Free energy of a spin-1/2 Heisenberg cluster on a 3×3 cylinder

Quantum spins a, b, c, d, e, f, g, h, i of size 1/2 have H = ΣJ S·S′ = a·b + b·c + d·e + e·f + g·h + h·i − 2 (a·d + a·g + b·e + b·h + c·f + c·i + d·g + e·h + f·i). With ħ and Boltzmann's constant 1, bound F = −T ln Z at T = 2.

Bounds are rounded outwards (lower ones down, upper ones up), and the gaps between them come from the printed numbers.

There are 2⁹ = 512 states. With X = S(S + 1) = 3/4, the means mₙ of Hⁿ over them are m₁ = 0, m₂ = ΣJ²XX′/3 = (6×(3/4)² + 9×4×(3/4)²)/3 = 63/8 and, with three triangles, adg, beh and cfi, m₃ = (2/3)ΣΠ(JX) − ΣJ³XX′/6 = (2/3)(−3×27/8) − (−297/8)/6 = −9/16. Exact integer traces give the next ones as 153, −3825/64, 1026477/256, −2068479/512.

Adding angular momenta, b·(a + c) ≥ −1, −2 d·(a + g) ≥ −1, −2 a·g ≥ −1/2, −2 e·(b + h) ≥ −1, −2 b·h ≥ −1/2, −2 f·(c + i) ≥ −1, −2 c·i ≥ −1/2, e·(d + f) ≥ −1 and h·(g + i) ≥ −1, so H ≥ −15/2. Likewise b·(a + c) ≤ 1/2, −2 (a·d + a·g + d·g) ≤ 3/2, −2 (b·e + b·h + e·h) ≤ 3/2, −2 (c·f + c·i + f·i) ≤ 3/2, e·(d + f) ≤ 1/2 and h·(g + i) ≤ 1/2, so H ≤ 6.

Z/512 is the mean over the spectrum of φ(x) = exp(−(1/2)x), whose derivatives alternate in sign. A Gauss, Radau or Lobatto rule replaces the spectrum by a few weighted nodes with the same first K moments. It fixes none, one or both of those two ends as nodes, and the others are the roots of an orthogonal polynomial. By Hermite's remainder it overestimates Z if it has a node at −15/2, and otherwise underestimates it.
K = 2: Radau gives (7/57) φ(−15/2) + (50/57) φ(21/20) ≈ 5.222 + 0.519, so F ≥ −15.972.
   Radau gives (32/39) φ(−21/16) + (7/39) φ(6) ≈ 1.5816 + 0.0089, so F ≤ −13.404.
K = 3: Lobatto gives (533/8550) φ(−15/2) + 0.8184 φ(−10/33) + (893/7488) φ(6) ≈ 2.651 + 0.952 + 0.006, so F ≥ −15.044.
   Gauss, from the roots of 56x² + 4x − 441, gives 0.4936 φ((−1 − 5√247)/28) + 0.5064 φ((−1 + 5√247)/28) ≈ 2.044 + 0.127, so F ≤ −14.027.
K = 4: Radau, from the roots of 3572x² − 6212x − 21339, gives 0.030023 φ(−15/2) + 0.60415 φ(−1.725) + 0.36583 φ(3.464) ≈ 1.277 + 1.431 + 0.065, so F ≥ −14.517.
   Radau, from the roots of 2132x² + 5326x − 9999, gives 0.31553 φ(−3.7491) + 0.6157 φ(1.251) + 0.06879 φ(6) ≈ 2.057 + 0.329 + 0.003, so F ≤ −14.218.
K = 5: Lobatto, from the roots of 93308x² + 62782x − 489221, gives 0.01782 φ(−15/2) + 0.43611 φ(−2.6508) + 0.4940 φ(1.978) + 0.05211 φ(6) ≈ 0.758 + 1.641 + 0.184 + 0.003, so F ≥ −14.377.
   Gauss, from the roots of 18108x³ + 8842x² − 351181x − 59445, gives 0.184146 φ(−4.57258) + 0.594289 φ(−0.168802) + 0.221565 φ(4.25309) ≈ 1.8117 + 0.6466 + 0.0264, so F ≤ −14.296.
K = 6: Radau, from the roots of x³ − 1.62865x² − 15.7122x + 9.36372, gives 0.010418 φ(−15/2) + 0.28292 φ(−3.546) + 0.53882 φ(0.5738) + 0.16784 φ(4.601) ≈ 0.443 + 1.666 + 0.404 + 0.017, so F ≥ −14.334.
   Radau, from the roots of x³ + 3.2856x² − 12.406x − 16.402, gives 0.1208 φ(−5.090) + 0.5121 φ(−1.107) + 0.3305 φ(2.911) + 0.03660 φ(6) ≈ 1.539 + 0.891 + 0.077 + 0.002, so F ≤ −14.316.

Twenty traces took 0.1 s. Gaps are relative to −T ln 512 − F, which is 1.85 at the last row's midpoint.
K | F ≥ | F ≤ | gap
6 | −14.334 | −14.316 | 0.97%
7 | −14.3258 | −14.3221 | 0.20%
8 | −14.32344 | −14.32290 | 0.029%
9 | −14.323201 | −14.323111 | 0.0049%
10 | −14.323150 | −14.323136 | 0.00076%
11 | −14.3231432 | −14.3231414 | 9.7×10⁻⁵%
For the lower bound at K = 6, the bond-by-bond floor −9 gives −14.342, and the floor −6.70 from a certified diagonalization gives −14.330.

The susceptibility has χT = tr M²e^(−H/T)/Z, with M = ΣSᶻ. The same rules bound that trace, on the spectrum weighted by M², and it is divided by the opposite bound on Z. The mean of M² over all states is ΣX/3 = 9/4, that of M²H is (2/9)ΣJXX′ = −3/2, and higher powers of H give 465/32, −1473/64, 15435/64, −134529/256. With K = 12:
T | F ≥ | F ≤ | χT ≥ | χT ≤
8 | −50.398 | −50.397 | 2.408 | 2.409
4 | −25.924 | −25.923 | 2.499 | 2.500
2 | −14.324 | −14.323 | 2.474 | 2.475
1 | −9.402 | −9.401 | 2.042 | 2.043
1/2 | −7.66 | −7.63 | 1.39 | 1.55